Three strictly correlated electrons in a row of two model atoms

On a continuous line, the density ρ is a sum of normalized peaks, with weights 1 for exp(−|x|) and 2 for exp(−|x − 3|). Pairs at distance d repel with w = exp(−d/4). V is the least mean repulsion of any plan, a joint distribution of the three positions with density ρ.

Bounds on the repulsion are rounded outwards (lower ones down, upper ones up), but the terms of a sum to the nearest. Gaps come from the printed numbers.

Let N(x) be the mean number to the left of x. For falling, convex w, Seidl's plan is optimal (Colombo, De Pascale and Di Marino): draw t uniformly from (0, 1), and put the electrons where N(x) = t, t + 1 and t + 2. It keeps the count in every interval as steady as whole numbers allow. Here the electrons' territories meet at x = 1.15 and 3.02.

To bound its energy, cut t into K equal slices. Since w is convex, a pair's mean repulsion in a slice is at least w at its mean distance (Jensen), and at most the chord of w there, drawn across all distances that the positions' ranges allow (w at the least, if they are unbounded). For K = 5, with the chords from unrounded positions:
t | ranges of the positions | mean positions | repulsion ≥ | ≤
0 to 0.2 | −∞ to −1.01, 1.15 to 1.75, 3.02 to 3.25 | −2.011, 1.461, 3.132 | 0.4198 + 0.2764 + 0.6585 ≥ 1.354 | 1.609
0.2 to 0.4 | −1.01 to −0.32, 1.75 to 2.21, 3.25 to 3.54 | −0.625, 1.993, 3.385 | 0.5197 + 0.3670 + 0.7061 ≥ 1.592 | 1.605
0.4 to 0.6 | −0.32 to 0.09, 2.21 to 2.55, 3.54 to 3.94 | −0.101, 2.390, 3.724 | 0.5365 + 0.3843 + 0.7164 ≥ 1.637 | 1.645
0.6 to 0.8 | 0.09 to 0.56, 2.55 to 2.81, 3.94 to 4.63 | 0.313, 2.688, 4.248 | 0.5523 + 0.3739 + 0.6771 ≥ 1.603 | 1.615
0.8 to 1 | 0.56 to 1.15, 2.81 to 3.02, 4.63 to ∞ | 0.846, 2.922, 5.634 | 0.5951 + 0.3021 + 0.5076 ≥ 1.404 | 1.686

Averaging over the slices, with the last upper bound standing for V in gap/V:
K | V ≥ | V ≤ | gap/V | time
1 | 1.50 | 2.63 | 74% | <0.01 s
2 | 1.51 | 1.93 | 28% | <0.01 s
5 | 1.5180 | 1.6320 | 7.5% | 0.02 s
20 | 1.5239 | 1.5417 | 1.2% | 0.05 s
100 | 1.52521 | 1.52749 | 0.15% | 0.2 s
500 | 1.525413 | 1.525713 | 0.020% | 1 s

The dual certificate is the Kantorovich potential u, whose slope at x is the leftward force from the other electrons when one is at x. With u(−∞) = 0, uncertified and from unrounded positions:
x | ρ | N(x) | the others | u′ | u
−4 | 0.010 | 0.010 | 1.2, 3.0 | 0.11 | 0.45
−3 | 0.027 | 0.027 | 1.2, 3.1 | 0.14 | 0.57
−2 | 0.074 | 0.074 | 1.4, 3.1 | 0.18 | 0.73
−1 | 0.20 | 0.202 | 1.8, 3.3 | 0.21 | 0.93
0 | 0.55 | 0.550 | 2.5, 3.8 | 0.23 | 1.15
1 | 0.32 | 0.951 | 3.0, 6.0 | 0.22 | 1.38
2 | 0.44 | 1.300 | −0.6, 3.4 | 0.05 | 1.46
3 | 1.0 | 1.975 | 1.1, 6.7 | −0.06 | 1.49
4 | 0.38 | 2.623 | 0.1, 2.6 | −0.27 | 1.23
5 | 0.14 | 2.861 | 0.7, 2.9 | −0.23 | 0.98
6 | 0.051 | 2.949 | 1.0, 3.0 | −0.19 | 0.77
7 | 0.019 | 2.981 | 1.1, 3.0 | −0.15 | 0.60

Moving the peaks, with their shapes fixed (K = 200):
centres | V ≥ | V ≤
0, 1.5 | 1.7962 | 1.7974
0, 2.25 | 1.6643 | 1.6654
0, 4.5 | 1.27268 | 1.27352
0, 6 | 1.07752 | 1.07826